Raising a lower bound with many small moment matrices: 6 electrons in 5 orbitals of cis-dichloroethylene with its Cl1–C2–C3–Cl4 dihedral at 70°

cis-dichloroethylene (C₂H₂Cl₂, SMILES Cl/C=C\Cl, with its heavy atoms numbered from the left), turned about its C2–C3 bond so that the dihedral Cl1–C2–C3–Cl4 is 70° (from 0°). Bond lengths in Å: C2–C3 1.32; C3–Cl4 1.71. We keep 6 electrons in 5 delocalized RHF/cc-pVDZ orbitals, named by their main parts, and freeze the other 42. Filled in the mean field: 1 = σ(C3–Cl4), 2 = p(Cl4) − π(C2–C3), 3 = p(Cl4) + π(C2–C3). Empty: 4 = π*(C2–C3) + σ*(C3–Cl4), 5 = π*(C2–C3) − σ*(C3–Cl4).

Let a_p and b_p remove an up and a down electron from orbital p, and E_pq = a_p†a_q + b_p†b_q. Then H = Σ h_pq E_pq + ½ Σ (pq|rs) (E_pq E_rs − δ_qr E_ps) is defined by these rounded integrals, with h_pq = h_qp and (pq|rs) = (qp|rs) = (rs|pq). Any others are set to zero. That can drop small repulsion integrals, apart from their mean field, which we add to h. With that and the rounding, this H is only a model of the active space. Energies are in millihartree.
h11 = −3006, h22 = −2309, h33 = −2032, h44 = −1872, h55 = −2039, h12 = −17, h13 = 72, h14 = 55, h15 = 45, h23 = −74, h24 = −86, h25 = −51, h34 = 194, h35 = 110, h45 = 167
(11|11) = 643, (11|22) = 430, (11|33) = 361, (11|44) = 390, (11|55) = 533, (22|22) = 445, (22|33) = 308, (22|44) = 297, (22|55) = 383, (33|33) = 389, (33|44) = 406, (33|55) = 378, (44|44) = 457, (44|55) = 412, (55|55) = 517
(12|12) = 34, (13|13) = 19, (14|14) = 30, (15|15) = 118, (23|23) = 74, (24|24) = 23, (25|25) = 19, (34|34) = 94, (35|35) = 30, (45|45) = 47
(11|12) = 13, (11|13) = −34, (11|14) = −21, (11|15) = −29, (11|23) = 23, (11|24) = 33, (11|25) = 17, (11|34) = −70, (11|35) = −38, (11|45) = −63, (22|12) = 10, (22|13) = −20, (22|14) = −31, (22|15) = 45, (22|23) = 76, (22|24) = 2, (22|25) = 13, (22|34) = −30, (22|35) = −24, (22|45) = −43, (33|12) = −11, (33|13) = 8, (33|14) = 18, (33|15) = −44, (33|23) = −47, (33|24) = 8, (33|25) = −4, (33|34) = −2, (33|35) = 5, (33|45) = 20, (44|13) = 4, (44|14) = 36, (44|15) = −73, (44|23) = −68, (44|24) = 19, (44|25) = −4, (44|34) = −21, (44|35) = 13, (44|45) = 14, (55|12) = 2, (55|13) = −10, (55|14) = −3, (55|15) = −66, (55|23) = −6, (55|24) = 31, (55|25) = 15, (55|34) = −61, (55|35) = −32, (55|45) = −32
(12|14) = 4, (12|15) = 6, (12|23) = 6, (12|24) = −2, (12|25) = 15, (12|34) = −14, (12|35) = 8, (12|45) = −16, (13|15) = −14, (13|23) = −17, (13|24) = −6, (13|25) = 7, (13|34) = 11, (13|35) = 3, (13|45) = 22, (14|15) = −36, (14|23) = −29, (14|24) = 5, (14|25) = −8, (14|35) = 18, (14|45) = 3, (15|23) = 57, (15|24) = −26, (15|34) = 38, (15|35) = 2, (15|45) = −13, (23|24) = −7, (23|25) = 4, (23|34) = −6, (23|35) = −16, (23|45) = −32, (24|34) = −40, (24|35) = −15, (24|45) = −12, (25|34) = −16, (25|35) = −6, (25|45) = −4, (34|35) = 33, (34|45) = 37, (35|45) = 10

E₀ is the lowest energy of this finite-basis H for 6 electrons with total spin 0. ⟨H⟩ is linear in the moments γ_pq = ⟨E_pq⟩ and Γ(pq|rs) = ⟨E_pq E_rs⟩ − δ_qr γ_ps, the spin-free one- and two-electron reduced density matrices (RDMs). As H is real, we can take the state to be real, with γ_pq = γ_qp and Γ(pq|rs) = Γ(rs|pq) = Γ(qp|sr). Minimizing ⟨H⟩ over all values of the moments that meet a chosen set of necessary conditions is a semidefinite program, and gives a lower bound (the variational 2-RDM method, or bootstrap).

Our operators are the excitations E_pq, the triplet excitations M_pq = √6 b_p†a_q, the singlet pairs S_pq = b_q a_p + b_p a_q, the triplet pairs T_pq = √6 a_q a_p, the hole pairs S† and T†, and c_p = √2 a_p and c†. The square roots only clear fractions. Averaging a state over all directions of its spin leaves γ and Γ unchanged, so we always do so, for trial states too. Then γ and Γ determine the averages of our operators' products. Normal ordering gives
⟨E_pq†E_rs⟩ = δ_pr γ_qs + Γ(qp|rs)
⟨M_pq†M_rs⟩ = 3δ_pr γ_qs − Γ(qp|rs) − 2Γ(qs|rp)
⟨T_pq†T_rs⟩ = Γ(pr|qs) − Γ(ps|qr)
For holes, add 2δ_pq w_rs + 2δ_rs w_pq − δ_ps w_rq − δ_rq w_ps to each Γ(pq|rs), where w = δ − γ.

The N-representability conditions that we impose are:
- Sum rules, two for the number of electrons and one for the total spin: Σ γ_pp = 6, Σ_r Γ(pq|rr) = 5γ_pq and Σ_r Γ(pr|rq) = −γ_pq.
- Box bounds: 0 ≤ γ_pp ≤ 2, 0 ≤ Γ(pp|qq) ≤ 4, and any other γ is within ±1 and Γ within ±2.
- ⟨A†A⟩ ≥ 0 for each single operator A above.
- The square O†O has ⟨O†O⟩ ≥ 0 for every real combination O of the operators in a chosen basis, so that their moment matrix ⟨A†B⟩ is positive semidefinite. It has a block for each type of operator, and the constant 1 counts as type E. Complete blocks give the P (S, T), Q (S†, T†) and G (E, M) conditions.

This H is small enough to diagonalize, so we do that first. To make a trial state, we take the main kets of the exact lowest state, and optimize and round their amplitudes. This trial state, which we don't normalize, gives an upper bound. In its kets, pq creates the singlet pair a_p†b_q† + a_q†b_p†, and pp creates a_p†b_p†.
ψ = 200|11 22 33⟩ − 34|11 22 44⟩ − 14|22 33 55⟩ − 13|11 23 44⟩ − 9|11 22 45⟩ − 6|11 33 44⟩ − 5|11 22 55⟩ + 5|13 22 45⟩ + 5|22 33 45⟩ − 4|11 23 45⟩ − 4|22 33 44⟩ − 3|11 33 55⟩ + 3|22 44 55⟩ − 2|12 33 45⟩ + 2|15 24 33⟩ + |23 44 55⟩
Its energy is U ≈ −9117.159, and its correlation energy, counted from its first ket, is 42. The orbitals hold 1.98, 1.99, 1.92, 0.08 and 0.02 electrons, each rounded separately. By the gap we mean U minus the lower bound, and by a gain or loss a rise or fall of the lower bound. We also solve with complete blocks beforehand, and use that bound and E₀ to judge our progress and decide when to stop.

We start with these operators in the basis:
Complete blocks: S†, T
The bound is then −9572.

Small matrices are cheaper than large ones, so instead of enlarging that basis we now choose small sets of operators of one type, and require each set's own moment matrix to be positive semidefinite. Sets may overlap. A step can start a new set, extend one, or merge two, and its cost is the number of new entries below the diagonal. At each step we look for moves that would rule out the current minimizer, and shortlist them by cheap estimates that use ψ. We try each candidate by solving again, and keep the one that gains most for its cost. Those that we show or work through are picked afterwards: the best of each sort of move, and a random sample of the others. Choices are made before rounding, and ties or very near ties are broken arbitrarily. Gains, losses and computed bounds follow from the rounded gaps, so a very small gain or loss shows as zero. Moments, matrix entries, weights and other diagnostics are each rounded from unrounded values, so they can disagree in the last digits, or show as zero when small. Numbers are computed in floating point unless they are called proved. Proved bounds are rounded outwards, and the windows between them come from the printed numbers, as do percentages. By the minimizer we mean the optimal moments, taken near their analytic centre if they aren't unique.

Steps 1 to 11, showing only what we keep:
step | gap | choice | cost | gain
1 | 455 | start {S45, S55} | 1 | 69
2 | 386 | start {S44, S55} | 1 | 48
3 | 338 | start {T13†, T14†} | 1 | 28
4 | 310 | start {T12†, T25†} | 1 | 34
5 | 275.7 | start {T13†, T25†} | 1 | 39.1
6 | 236.6 | start {T12†, T34†} | 1 | 32.6
7 | 204.0 | start {T14†, T23†} | 1 | 19.9
8 | 184.1 | start {E25, E31} | 1 | 22.0
9 | 162.1 | start {T12†, T24†} | 1 | 14.1
10 | 148.0 | start {T13†, T24†} | 1 | 20.9
11 | 127.1 | merge {T12†, T25†} and {T12†, T24†} | 1 | 9.1

The dual solution is a certificate: it writes ⟨H⟩ as the bound plus nonnegative terms, such as weighted squares. A term's slack is its value in ψ, so the slacks add up to the gap and show where the bound, or ψ, falls short. In a tight certificate, an operator's square can therefore have a large weight only if the operator nearly annihilates ψ. A certificate's split into squares isn't unique, so squares that we quote in different places can come from different splits.

Step 12. The gap is 118.0. We try 20 candidates, and show 5.
Terms with most slack, taking at most one from each block: the square of S35† − 0.66 S34† − 0.55 S45† − 0.49 S13† + … with weight 43 has 48; the square of T45 − 0.43 T35 + 0.36 T14 + 0.26 T34 + … with weight 58 has 19.
candidate | a violated O | ⟨O†O⟩ | in ψ | cost | gain
add S35 to {S44, S55} | S35 − 0.9 S55 | −0.93 | 0.033 | 2 | 14.0
add T14† to {T12†, T34†} | T12† + T14† | −1.9 | 0.04 | 2 | 6.2
start {E12, E14} | E12 − E14 | −0.91 | 0.021 | 1 | 3.9
start {E35, E55} | E35 − 0.8 E55 | −0.31 | 0.028 | 1 | 3.4
start {S34, S45} | S45 + 0.8 S34 | −0.67 | 0.030 | 1 | 7.9
We start {S34, S45}.

Step 13. The gap is 110.1. We try 18 candidates, and show 6.
Slack in each block or other part of the certificate, leaving out any that rounds to zero: single operators 1, E 2, S 3, S† 70, T 29, T† 5.
The minimizer has Γ(11|24) = −0.77 (0.00 in ψ; coefficient 66 in ⟨H⟩, counting every term with this moment) and Γ(12|41) = 0.65 (0.00 in ψ; coefficient 8 in ⟨H⟩). For A = T12† and B = T14†,
⟨A†A⟩ = 6 − 3γ11 − 3γ22 + Γ(11|22) − Γ(12|21) = 0.08
⟨A†B⟩ = −3γ24 + Γ(11|24) − Γ(12|41) = −1.06, ⟨B†B⟩ = 6 − 3γ11 − 3γ44 + Γ(11|44) − Γ(14|41) = 0.01
So O = A + B has ⟨O†O⟩ = −2.0, against 0.04 in ψ.
candidate | a violated O | ⟨O†O⟩ | in ψ | cost | gain
merge {S45, S55} and {S34, S45} | S55 + 0.9 S34 | −1.0 | 0.03 | 1 | 3.5
add T12† to {T13†, T14†} | T12† + T14† | −2.0 | 0.04 | 2 | 6.4
add T14† to {T12†, T34†} | T12† + T14† | −2.0 | 0.04 | 2 | 8.9
start {E15, E43} | E15 + 0.4 E43 | −0.20 | 0.28 | 1 | 5.7
start {M25, M55} | M25 − M55 | −1.3 | 0.04 | 1 | 5.6
start {S34, S55} | S55 + 0.9 S34 | −1.0 | 0.03 | 1 | 3.5
We start {E15, E43}.

Step 14. The gap is 104.4. We try 18 candidates, and show 6.
The minimizer has γ44 = 0.40 (0.08 in ψ) and Γ(23|34) = −0.34 (0.00 in ψ; coefficient −12 in ⟨H⟩). For A = T23† and B = T34†,
⟨A†A⟩ = 6 − 3γ22 − 3γ33 + Γ(22|33) − Γ(23|32) = 0.03
⟨A†B⟩ = 3γ24 + Γ(23|34) − Γ(24|33) = −0.84, ⟨B†B⟩ = 6 − 3γ33 − 3γ44 + Γ(33|44) − Γ(34|43) = 0.01
So O = A + B has ⟨O†O⟩ = −1.6, against 0.02 in ψ.
candidate | a violated O | ⟨O†O⟩ | in ψ | cost | gain
merge {S45, S55} and {S34, S45} | S55 + 0.9 S34 | −0.86 | 0.035 | 1 | 3.0
add T23† to {T12†, T34†} | T23† + T34† | −1.6 | 0.02 | 2 | 7.9
add T34† to {T14†, T23†} | T23† + T34† | −1.6 | 0.02 | 2 | 7.3
start {M25, M55} | M25 − M55 | −1.5 | 0.04 | 1 | 6.2
start {S35, S44} | S35 + 0.7 S44 | −0.52 | 0.086 | 1 | 4.4
start {T23†, T34†} | T23† + T34† | −1.6 | 0.02 | 1 | 3.4
We start {M25, M55}.

Step 15. The gap is 98.2. We try 19 candidates, and show 7.
candidate | a violated O | ⟨O†O⟩ | in ψ | cost | gain
merge {T12†, T34†} and {T14†, T23†} | T12† + T14† + 0.4 T23† | −2.2 | 0.04 | 4 | 7.5
add S35 to {S44, S55} | S35 + 0.8 S44 | −0.64 | 0.11 | 2 | 7.8
add T12† to {T13†, T14†} | T12† + T14† | −1.9 | 0.04 | 2 | 4.1
add T34† to {T14†, T23†} | T23† + T34† | −1.9 | 0.02 | 2 | 6.3
start {M24, M45} | M45 + 0.9 M24 | −1.1 | 0.06 | 1 | 1.1
start {M34, M45} | M45 − 0.7 M34 | −0.90 | 0.13 | 1 | 5.4
start {T12†, T14†} | T12† + T14† | −1.9 | 0.04 | 1 | 3.2
We start {M34, M45}.

Step 16. The gap is 92.8. We try 18 candidates, and show 7.
The minimizer has Γ(12|41) = 0.66 (0.00 in ψ; coefficient 8 in ⟨H⟩), γ22 = 1.85, γ24 = −0.11, γ44 = 0.38, Γ(12|21) = −1.82 and Γ(14|41) = −0.31. For O = E12 − E14,
⟨O†O⟩ = [γ22 + Γ(12|21)] + [γ44 + Γ(14|41)] − 2[γ24 + Γ(12|41)] = 0.03 + 0.07 − 1.10 = −1.00, against 0.02 in ψ.
candidate | a violated O | ⟨O†O⟩ | in ψ | cost | gain
merge {T12†, T34†} and {T14†, T23†} | T12† + T14† + 0.3 T23† | −2.3 | 0.04 | 4 | 9.9
add T23† to {T12†, T34†} | T23† + T34† | −2.1 | 0.02 | 2 | 9.7
add T14† to {T12†, T24†, T25†} | T12† + T14† | −2.1 | 0.04 | 3 | 5.1
start {E12, E14} | E12 − E14 | −1.0 | 0.02 | 1 | 3.7
start {M11, M24, M45} | M24 + 0.9 M45 + 0.6 M11 | −2.1 | 0.06 | 3 | 4.7
start {M24, M45} | M45 + 0.9 M24 | −1.4 | 0.06 | 1 | 2.9
start {T23†, T34†} | T23† + T34† | −2.1 | 0.02 | 1 | 4.6
We add T23† to {T12†, T34†}.

Step 17. The gap is 83.1. We try 24 candidates, and show 9.
candidate | a violated O | ⟨O†O⟩ | in ψ | cost | gain
merge {S45, S55} and {S34, S45} | S55 + 0.9 S34 | −0.54 | 0.035 | 1 | 0.5
add E41 to {E25, E31} | E25 − 0.6 E31 + 0.3 E41 | −0.18 | 0.20 | 2 | 5.7
add E42 to {E15, E43} | E15 − 0.3 E42 + 0.2 E43 | −0.14 | 0.21 | 2 | 5.2
add S11 to {S45, S55} | S55 − 0.8 S45 + 0.2 S11 | −0.15 | 0.055 | 2 | 3.2
add S35 to {S45, S55} | S35 − 0.8 S55 | −0.40 | 0.029 | 2 | 6.9
add S33 to {S44, S55} | S55 + 0.9 S44 + 0.3 S33 | −0.34 | 0.12 | 2 | 2.7
start {M35, M45} | M45 + 0.8 M35 | −0.48 | 0.048 | 1 | 2.9
start {M35, M55} | M55 + 0.9 M35 | −0.52 | 0.048 | 1 | 2.7
start {S35, S55} | S35 − 0.8 S55 | −0.40 | 0.029 | 1 | 4.4
We start {S35, S55}.

Step 18. The gap is 78.7. We try 22 candidates, and show 7.
Terms with most slack: the square of S11† + 0.57 S12† + 0.51 S35† + 0.5 S33† + … with weight 40 has 17; the square of T45 − 0.47 T35 + 0.3 T14 + 0.17 T12 + … with weight 52 has 12; the square of E15 + 0.21 E43 with weight 61 has 5.
The off-diagonal moments that lower the minimizer's energy most, relative to ψ, are γ34 = −0.19 (0.00 in ψ; coefficient 388 in ⟨H⟩), Γ(15|34) = −0.37 (−0.05 in ψ; coefficient 76 in ⟨H⟩) and Γ(15|24) = 0.49 (0.06 in ψ; coefficient −52 in ⟨H⟩).
The minimizer has γ55 = 0.11 (0.02 in ψ) and Γ(12|51) = −0.12 (0.00 in ψ; coefficient 12 in ⟨H⟩). For A = T15† and B = T12†,
⟨A†A⟩ = 6 − 3γ11 − 3γ55 + Γ(11|55) − Γ(15|51) = 0
⟨A†B⟩ = −3γ25 + Γ(11|25) − Γ(12|51) = 0.31, ⟨B†B⟩ = 6 − 3γ11 − 3γ22 + Γ(11|22) − Γ(12|21) = 0.08
So O = A − 0.9B has ⟨O†O⟩ = −0.49, against 0.011 in ψ.
candidate | a violated O | ⟨O†O⟩ | in ψ | cost | gain
merge {S45, S55} and {S35, S55} | S35 − S45 | −0.50 | 0.034 | 1 | 2.5
add E41 to {E25, E31} | E25 − 0.6 E31 + 0.3 E41 | −0.16 | 0.20 | 2 | 5.3
start {E35, E45} | E45 − 0.9 E35 | −0.21 | 0.036 | 1 | 1.3
start {S35, S45} | S35 − S45 | −0.50 | 0.034 | 1 | 2.5
start {T12†, T15†} | T15† − 0.9 T12† | −0.49 | 0.011 | 1 | 0.3
start {T15†, T23†} | T15† + 0.9 T23† | −0.50 | 0.010 | 1 | 0.2
start {T23†, T25†} | T23† − T25† | −0.95 | 0.034 | 1 | 1.0
We add E41 to {E25, E31}.

Step 19. The gap is 73.4. We try 22 candidates, and show 8.
The minimizer has Γ(45|45) = −0.137 (0.01 in ψ; coefficient 47 in ⟨H⟩), Γ(44|55) = 0.16 (0.01 in ψ), γ44 = 0.25, γ55 = 0.114 and Γ(45|54) = −0.08. For O = M45 − 0.6 M54,
⟨O†O⟩ = [3γ55 − 2Γ(44|55) − Γ(45|54)] + 0.36[3γ44 − 2Γ(44|55) − Γ(45|54)] + 3.6Γ(45|45) = 0.10 + 0.18 − 0.49 = −0.21, against 0.15 in ψ.
candidate | a violated O | ⟨O†O⟩ | in ψ | cost | gain
merge {T13†, T14†} and {T13†, T25†} | T14† + 0.9 T25† | −0.29 | 0.10 | 1 | 1.8
add E51 to {E15, E43} | E15 + 0.2 E43 + 0.2 E51 | −0.050 | 0.10 | 2 | 3.7
add M24 to {M34, M45} | M45 + 0.9 M24 | −0.94 | 0.059 | 2 | 1.3
add S11 to {S45, S55} | S45 − S55 − 0.2 S11 | −0.17 | 0.056 | 2 | 2.9
start {M23, M25} | M25 + 0.9 M23 | −0.40 | 0.014 | 1 | 0.9
start {M24, M35, M45} | M45 + 0.8 M24 + 0.5 M35 | −1.2 | 0.04 | 3 | 2.6
start {M45, M54} | M45 − 0.6 M54 | −0.21 | 0.15 | 1 | 1.6
start {T13†, T15†} | T15† + 0.9 T13† | −0.65 | 0.011 | 1 | 0.8
We add E51 to {E15, E43}.

Step 20. The gap is 69.7. We try 23 candidates, and show 7.
The minimizer has Γ(22|34) = −0.33 (0.00 in ψ; coefficient −60 in ⟨H⟩) and γ44 = 0.25 (0.08 in ψ). For A = T23† and B = T24†,
⟨A†A⟩ = 6 − 3γ22 − 3γ33 + Γ(22|33) − Γ(23|32) = 0.06
⟨A†B⟩ = −3γ34 + Γ(22|34) − Γ(23|42) = −0.21, ⟨B†B⟩ = 6 − 3γ22 − 3γ44 + Γ(22|44) − Γ(24|42) = 0.05
So O = A + B has ⟨O†O⟩ = −0.31, against 0.004 in ψ.
candidate | a violated O | ⟨O†O⟩ | in ψ | cost | gain
merge {T13†, T14†} and {T13†, T25†} | T14† + 0.9 T25† | −0.31 | 0.10 | 1 | 2.5
add S33 to {S44, S55} | S55 + 0.9 S44 + 0.3 S33 | −0.29 | 0.12 | 2 | 2.3
add T25† to {T14†, T23†} | T23† − 0.9 T25† | −0.69 | 0.027 | 2 | 3.1
start {M24, M35, M45} | M45 + 0.8 M24 + 0.5 M35 | −1.1 | 0.04 | 3 | 2.0
start {T15†, T23†} | T15† + 0.9 T23† | −0.49 | 0.010 | 1 | 0.2
start {T23†, T24†} | T23† + T24† | −0.31 | 0.004 | 1 | 1.8
start {T23†, T25†} | T23† − 0.9 T25† | −0.69 | 0.027 | 1 | 0.7
We merge {T13†, T14†} and {T13†, T25†}.

Step 21. The gap is 67.2. We try 20 candidates, and show 6.
candidate | a violated O | ⟨O†O⟩ | in ψ | cost | gain
merge {T14†, T23†} and {T13†, T14†, T25†} | T23† − 0.9 T25† + 0.3 T13† | −1.3 | 0.03 | 2 | 2.1
add M24 to {M34, M45} | M24 + M45 | −1.1 | 0.07 | 2 | 1.2
add M54 to {M34, M45} | M45 − 0.6 M54 | −0.15 | 0.15 | 2 | 2.5
add T15† to {T13†, T24†} | T15† + 0.9 T13† | −1.0 | 0.01 | 2 | 2.4
start {T13†, T15†} | T15† + 0.9 T13† | −1.0 | 0.01 | 1 | 1.5
start {T23†, T25†} | T23† − T25† | −1.3 | 0.03 | 1 | 1.7
We start {T23†, T25†}.

Steps 22 to 33, showing only what we keep:
step | gap | choice | cost | gain
22 | 65.5 | start {M24, M45} | 1 | 1.2
23 | 64.3 | merge {T13†, T24†} and {T12†, T24†, T25†} | 2 | 2.7
24 | 61.6 | add M54 to {M34, M45} | 2 | 3.2
25 | 58.4 | merge {S45, S55} and {S35, S55} | 1 | 1.1
26 | 57.3 | add E42 to {E15, E43, E51} | 3 | 4.9
27 | 52.4 | add T35† to {T12†, T13†, T24†, T25†} | 4 | 7.9
28 | 44.5 | start {S15, S45} | 1 | 3.8
29 | 40.7 | start {T23†, T24†} | 1 | 3.5
30 | 37.2 | start {T13†, T23†} | 1 | 1.8
31 | 35.4 | add S44 to {S34, S45} | 2 | 2.7
32 | 32.7 | add S33 to {S34, S44, S45} | 3 | 5.1
33 | 27.63 | add E34 to {E15, E42, E43, E51} | 4 | 3.57

We stop here to keep the program small. We end with 16 sets and 49 entries, for which the bound is −9141.22 and the gap is 24.06:
set | loss if removed
E25, E31, E41 | 0.00
E15, E34, E42, E43, E51 | 21.2
M25, M55 | 3.29
M24, M45 | 2.00
M34, M45, M54 | 16.9
S44, S55 | 0.00
S35, S45, S55 | 1.66
S15, S45 | 3.50
S33, S34, S44, S45 | 10.2
T14†, T23† | 10.3
T12†, T23†, T34† | 19.6
T13†, T14†, T25† | 1.35
T23†, T25† | 0.66
T12†, T13†, T24†, T25†, T35† | 142.6
T23†, T24† | 4.29
T13†, T23† | 2.33
Merging all the sets of each type would take 92 entries and leave a gap of 15.37.

Completing every block, which gives all of P, Q and G, would leave a gap of 1.723. Adding the T1 and T2 conditions as well, ⟨O†O + OO†⟩ ≥ 0 for every cubic O, would leave 0.429.

The sum-of-squares certificate for the conditions that we chose, rounded to rational numbers and verified in exact arithmetic, proves E₀ ≥ −9141.23. These are some of its main squares:
weight | operator | slack
193 | S23† + 0.25 S22† − 0.1 S44† − 0.08 S45† + … | 1.2
192 | E15 + 0.11 E51 + 0.1 E34 − 0.09 E42 + … | 3.0
186 | S13† − 0.14 S15† + 0.14 S25† − 0.1 S24† + … | 0.8
162 | S11† − 0.16 S14† + 0.12 S55† + 0.11 S15† + … | 2.4
75 | T12† − 0.69 T25† − 0.33 T35† + 0.29 T13† + … | 0.1
29 | S45 + 0.97 S34 + 0.59 S44 + 0.17 S33 | 1.5
To see why S23† and S44† go together, note that S23†|11 23 44⟩ = −S44†|11 22 33⟩. These kets have amplitudes −13 and 200 in ψ, so they cancel in S23† − 0.065 S44†. Its square averages to 0.0030 in ψ, against 0.019 for S23† alone.
Note that E15|22 33 55⟩ = E51|11 22 33⟩. These kets have amplitudes −14 and 200 in ψ, so they cancel in E15 + 0.07 E51. Its square averages to 0.0041 in ψ, against 0.014 for E15 alone.
Since S13† puts an electron into the nearly full σ(C3–Cl4), it nearly annihilates ψ, and its square averages to only 0.0052 there.

With the trial state, we have proved −9141.23 ≤ E₀ ≤ −9117.15, a window of 24.08, or 57% of ψ's correlation energy. Our earlier diagonalization gave E₀ ≈ −9117.58, so the lower bound is off by 23.65 and the upper by 0.43.